Sums of squares for the gap of an AKLT chain with uniaxial anisotropy

On an infinite chain with the spin-1 states |+⟩, |0⟩, |−⟩, Ω has amplitudes ⋯A(s₁)A(s₂)⋯, where
A(+) = [[0,4], [0,0]]
A(0) = [[1,0], [0,−1]]
A(−) = [[0,0], [−1,0]]
In H = Σhᵢ, each h projects 2 adjacent sites on the kernel of their density matrix in Ω. Bound the bulk gap Δ.

All bounds are rounded outwards (lower ones down, upper ones up). The percentage width comes from the printed bounds, as does the percentage after “at least”, which is rounded down.

The entries of A(s₁)A(s₂) give the 2-site states that occur in Ω:
(1,1): −4|+−⟩ + |00⟩
(1,2): −4|+0⟩ + 4|0+⟩
(2,1): |0−⟩ − |−0⟩
(2,2): |00⟩ − 4|−+⟩
They span 4 of 9 dimensions. Products of length 2 span all 2×2 matrices and 3 sites have exactly 4 zero-energy states. So on any longer stretch those differ only by their end indices, and Ω is the infinite chain's only one. The range of h, split into the parts P that it does not mix, is the orthogonal complement, spanned by these orthogonal vectors (squared norms in brackets):
P₁: φ₁ = |++⟩ (1)
P₂: φ₂ = |−−⟩ (1)
P₃: φ₃ = |+0⟩ + |0+⟩ (2)
P₄: φ₄ = |+−⟩ + 4|00⟩ + |−+⟩ (18)
P₅: φ₅ = |0−⟩ + |−0⟩ (2)

The transfer map E(X) = ΣA(s)XA(s)ᵀ is [[1,16], [1,1]] on X₁₁,X₂₂ and −1 on X₁₂ (likewise transposed). From (x + 3)(x + 1)²(x − 5) = 0 its top eigenvalue is λ = 5, with left eigenvector L = diag(1, 4) and right R = diag(4, 1). The next in modulus is −3, so the correlation length is 1.96.

Upper bound. Superpose, with phases zˣ = e^(ikx), the states in which site x has B in place of A, where B(+) = 0, B(0) = e₂₂, B(−) = e₂₁ in matrix units eᵢⱼ. A term of H feels only the copies with B under it, and each φ with N ≠ 0 contributes:
φ | N = ⟨φ|BA + zAB⟩ | tr(N†LNR)/‖φ‖²
φ₃ | 4ze₁₂ | 8
φ₄ | 4ze₁₁ − 4ze₂₂ | 64/9
φ₅ | −ze₂₁ | 8
The sum 208/9, over λ²tr(LR) = 200, is the energy per site: 26/225 at k = π. Less their component −1/2 along Ω, copies 0,1,2,3 sites apart overlap by 1/4, −3/20, 9/100, −27/500, and the Fourier sum of all overlaps is the squared norm per site, 1. So Δ ≤ 26/225. The single mode Σₓe^(ikx)(Oₓ − ⟨O⟩)Ω with O = Sᶻ and k = π gives 26/225. Optimizing B on 1, 2, 3, 4, 5 sites (8, 24, 72, 216, 648 parameters, 2 s) gives Δ ≤ 26/225, 0.11434, 0.11431, 0.11431, 0.11431 at k = π.

A short certificate, checked exactly, is M = 0.5{h₁,h₂} + 0.5{h₂,h₃} + {h₁,h₃} + ΣᵢΣ_P aᵢ(P) Pᵢ ≥ 0, where h = ΣP:
P | a₁, a₂, a₃ | 1 − Σa
P₁ | 0.2, 0.4, 0.31 | 0.09
P₂, P₄ | 0.2, 0.45, 0.26 | 0.09
P₃, P₅ | 0.23, 0.45, 0.23 | 0.09
The anticommutators have total weight 1 at each distance up to 2, as in H², and farther terms commute and have products ≥ 0. So the translates of M add up to at most H² − 0.09H, and Δ ≥ 0.09.

Lower bounds. Let εₘ be the least nonzero level of m consecutive terms with open ends. Terms more than 1 apart commute, so their products are ≥ 0, and ‖h‖ ≤ 1. Squaring the block and adding its translates, as Knabe did, then gives Δ ≥ (mεₘ − 1)/(m − 1). Gosset and Mozgunov's weights j(m + 1 − j) on the terms give (28/27)(ε₆ − 3/28) at m = 6. More flexibly, a semidefinite program makes Σᵢⱼhᵢhⱼ/(m − |i − j|) − γΣhᵢ/m + Y⊗1 − 1⊗Y ≥ 0 on the block, where Y acts on the excited states of m − 1 terms, within each class of strings that they connect. Over all translates Y cancels and only distant products are missing, so H² ≥ γH and Δ ≥ γ.
m | largest matrix | εₘ ≥ | Knabe | Gosset–Mozgunov | unknowns in Y | γ | seconds
2 | 7 | 1/2 | none | none | 5 | none | 0.01
3 | 19 | 0.3527 | 0.0290 | 0.0731 | 59 | 0.1064 | 0.05
4 | 51 | 0.2733 | 0.0310 | 0.0872 | 525 | 0.11363 | 0.2
5 | 141 | 0.2269 | 0.0336 | 0.0919 | 4407 | 0.11395 | 18
6 | 393 | 0.1980 | 0.0376 | 0.0942 | – | not run | 0.4

What mattered at m = 4. Each version of that inequality is limited by a worst block state (uncertified), whose products at distance 0, 1, … add up to about the best γ, in units of its energy. With Y = 0 it has 14, 36, 36, 14% of its energy on successive terms (averaged over degenerate states), whereas Y forces equal shares.
version | % of its energy in the leading parts of h | products by distance | γ
Y = 0 | P₄: 42, P₃: 28, P₅: 28, P₁: 1, the rest: 1 | 1.0000, −0.9770, 0.0145, 0.0001 | 0.0374
no products beyond distance 1 | P₄: 42, P₃: 26, P₅: 26, P₁: 3, the rest: 3 | 1.0000, −0.9158 | 0.0841
full | P₄: 39.0, P₃: 29.9, P₅: 29.9, P₁: 0.6, the rest: 0.6 | 1.000, −0.899, 0.013, 0.0002 | 0.11363
The best trial state puts 0.5, 0.5, 34.1, 30.8, 34.1% of its energy in P₁, P₂, P₃, P₄, P₅.

So 0.11395 ≤ Δ ≤ 0.11431, a width of 0.31% of the upper bound. The level ε₆ exceeds Δ by at least 73%. A ring of 9 sites has gap 0.166 (uncertified), but these bounds are for the infinite chain.